Testing eleven moments of two boson modes

The a are boson annihilation operators. Does any state have these means?
  (a) ⟨a₁a₂²⟩ = 0, ⟨a₁a₂³⟩ = 0, ⟨a₁³a₂⟩ = 0, ⟨a₁†a₁⟩ = 0.45, ⟨a₂†a₂⟩ = 1.05, ⟨a₂†a₁²⟩ = −0.2, ⟨a₂†a₂²⟩ = 0.4, ⟨a₁†²a₁²⟩ = 0.2, ⟨a₂†²a₁²⟩ = −0.4, ⟨a₂†²a₂²⟩ = 0.8, ⟨a₁†a₂†a₁a₂⟩ = 0.05
  (b) ⟨a₁a₂²⟩ = −0.1, ⟨a₁a₂³⟩ = 0.1, ⟨a₁³a₂⟩ = −0.3, ⟨a₁†a₁⟩ = 0.52, ⟨a₂†a₂⟩ = 1.36, ⟨a₂†a₁²⟩ = 0.2, ⟨a₂†a₂²⟩ = −0.32, ⟨a₁†²a₁²⟩ = 0.3, ⟨a₂†²a₁²⟩ = 0.3, ⟨a₂†²a₂²⟩ = 0.44, ⟨a₁†a₂†a₁a₂⟩ = 0.26
  (c) ⟨a₁a₂²⟩ = 0.1, ⟨a₁a₂³⟩ = 0.1, ⟨a₁³a₂⟩ = 0, ⟨a₁†a₁⟩ = 1.3, ⟨a₂†a₂⟩ = 0.45, ⟨a₂†a₁²⟩ = −0.3, ⟨a₂†a₂²⟩ = 0.3, ⟨a₁†²a₁²⟩ = 0.8, ⟨a₂†²a₁²⟩ = 0.2, ⟨a₂†²a₂²⟩ = 0.3, ⟨a₁†a₂†a₁a₂⟩ = 0.1
  (d) ⟨a₁a₂²⟩ = 0, ⟨a₁a₂³⟩ = 0.4, ⟨a₁³a₂⟩ = −0.1, ⟨a₁†a₁⟩ = 1.82, ⟨a₂†a₂⟩ = 0.12, ⟨a₂†a₁²⟩ = −0.1, ⟨a₂†a₂²⟩ = 0, ⟨a₁†²a₁²⟩ = 1.08, ⟨a₂†²a₁²⟩ = −0.3, ⟨a₂†²a₂²⟩ = 0.1, ⟨a₁†a₂†a₁a₂⟩ = 0.02

(a) For A = x₁·a₂ + x₂·a₁†a₂† + x₃·a₁² + x₄·a₂² with real x, every state has ⟨A†A⟩ = xᵀMx ≥ 0. Here Mᵢⱼ is the real part of ⟨Oᵢ†Oⱼ⟩, for the operators O in A. The given means are real, so the adjoint of each operator has the same mean:
  M₁₁ = ⟨a₂†a₂⟩; M₁₂ = ⟨a₁a₂²⟩; M₁₃ = ⟨a₂†a₁²⟩; M₁₄ = ⟨a₂†a₂²⟩
  M₂₂ = 1 + ⟨a₁†a₁⟩ + ⟨a₂†a₂⟩ + ⟨a₁†a₂†a₁a₂⟩; M₂₃ = ⟨a₁³a₂⟩; M₂₄ = ⟨a₁a₂³⟩
  M₃₃ = ⟨a₁†²a₁²⟩; M₃₄ = ⟨a₂†²a₁²⟩
  M₄₄ = ⟨a₂†²a₂²⟩
With the given numbers, M = [[1.05, 0, −0.2, 0.4], [0, 2.55, 0, 0], [−0.2, 0, 0.2, −0.4], [0.4, 0, −0.4, 0.8]]. No principal 2 × 2 minor is negative. Completing squares,
  20xᵀMx = 51x₂² + 4(−x₁ + x₃ − 2x₄)² + 17x₁².

No square has a negative coefficient, which proves nothing by itself. But the means are those of (1 + 2a₁† − 2a₂† + a₁†a₂† + a₁†² − 2a₂†²)|0⟩, of squared norm 20.

(b) With the given numbers, M = [[1.36, −0.1, 0.2, −0.32], [−0.1, 3.14, −0.3, 0.1], [0.2, −0.3, 0.3, 0.3], [−0.32, 0.1, 0.3, 0.44]]. Completing squares,
  50xᵀMx = (5/3)(2x₁ − 3x₂ + 3x₃ + 3x₄)² + (1/7)(−26x₁ + 20x₂ + 7x₄)² + (1/462)(185x₁ + 198x₂)² − (2405/22)x₁².

The squared forms are independent, so a negative coefficient makes xᵀMx negative for some x, and no state has these means. For example, A = a₂ − 2a₁² + 2a₂² demands ⟨a₂†a₂⟩ − 4⟨a₂†a₁²⟩ + 4⟨a₂†a₂²⟩ − 8⟨a₂†²a₁²⟩ + 4⟨a₁†²a₁²⟩ + 4⟨a₂†²a₂²⟩ ≥ 0, but 1.36 − 4·0.2 + 4·(−0.32) − 8·0.3 + 4·0.3 + 4·0.44 = −0.16.

(c) With the given numbers, M = [[0.45, 0.1, −0.3, 0.3], [0.1, 2.85, 0, 0.1], [−0.3, 0, 0.8, 0.2], [0.3, 0.1, 0.2, 0.3]]. Completing squares,
  20xᵀMx = (1/4)(−3x₁ + 8x₃ + 2x₄)² + (1/20)(15x₁ + 4x₂ + 10x₄)² + (1/1405)(−5x₁ + 281x₂)² − (2539/562)x₁².

No state has these means: A = a₂ + a₁² − a₂² demands ⟨a₂†a₂⟩ + 2⟨a₂†a₁²⟩ − 2⟨a₂†a₂²⟩ − 2⟨a₂†²a₁²⟩ + ⟨a₁†²a₁²⟩ + ⟨a₂†²a₂²⟩ ≥ 0, but 0.45 + 2·(−0.3) − 2·0.3 − 2·0.2 + 0.8 + 0.3 = −0.05.

(d) With the given numbers, M = [[0.12, 0, −0.1, 0], [0, 2.96, −0.1, 0.4], [−0.1, −0.1, 1.08, −0.3], [0, 0.4, −0.3, 0.1]]. Completing squares,
  50xᵀMx = (1/6)(6x₁ − 5x₃)² + 5(4x₂ − 3x₃ + x₄)² + (1/174)(330x₂ + 29x₃)² − (16178/29)x₂².

No state has these means: A = a₂ + a₁² − a₁†a₂† + 5a₂² demands 1 + ⟨a₁†a₁⟩ + 2⟨a₂†a₂⟩ − 2⟨a₁a₂²⟩ + 2⟨a₂†a₁²⟩ + 10⟨a₂†a₂²⟩ − 10⟨a₁a₂³⟩ + 10⟨a₂†²a₁²⟩ − 2⟨a₁³a₂⟩ + ⟨a₁†a₂†a₁a₂⟩ + ⟨a₁†²a₁²⟩ + 25⟨a₂†²a₂²⟩ ≥ 0, but 1 + 1.82 + 2·0.12 + 2·(−0.1) − 10·0.4 + 10·(−0.3) − 2·(−0.1) + 0.02 + 1.08 + 25·0.1 = −0.34.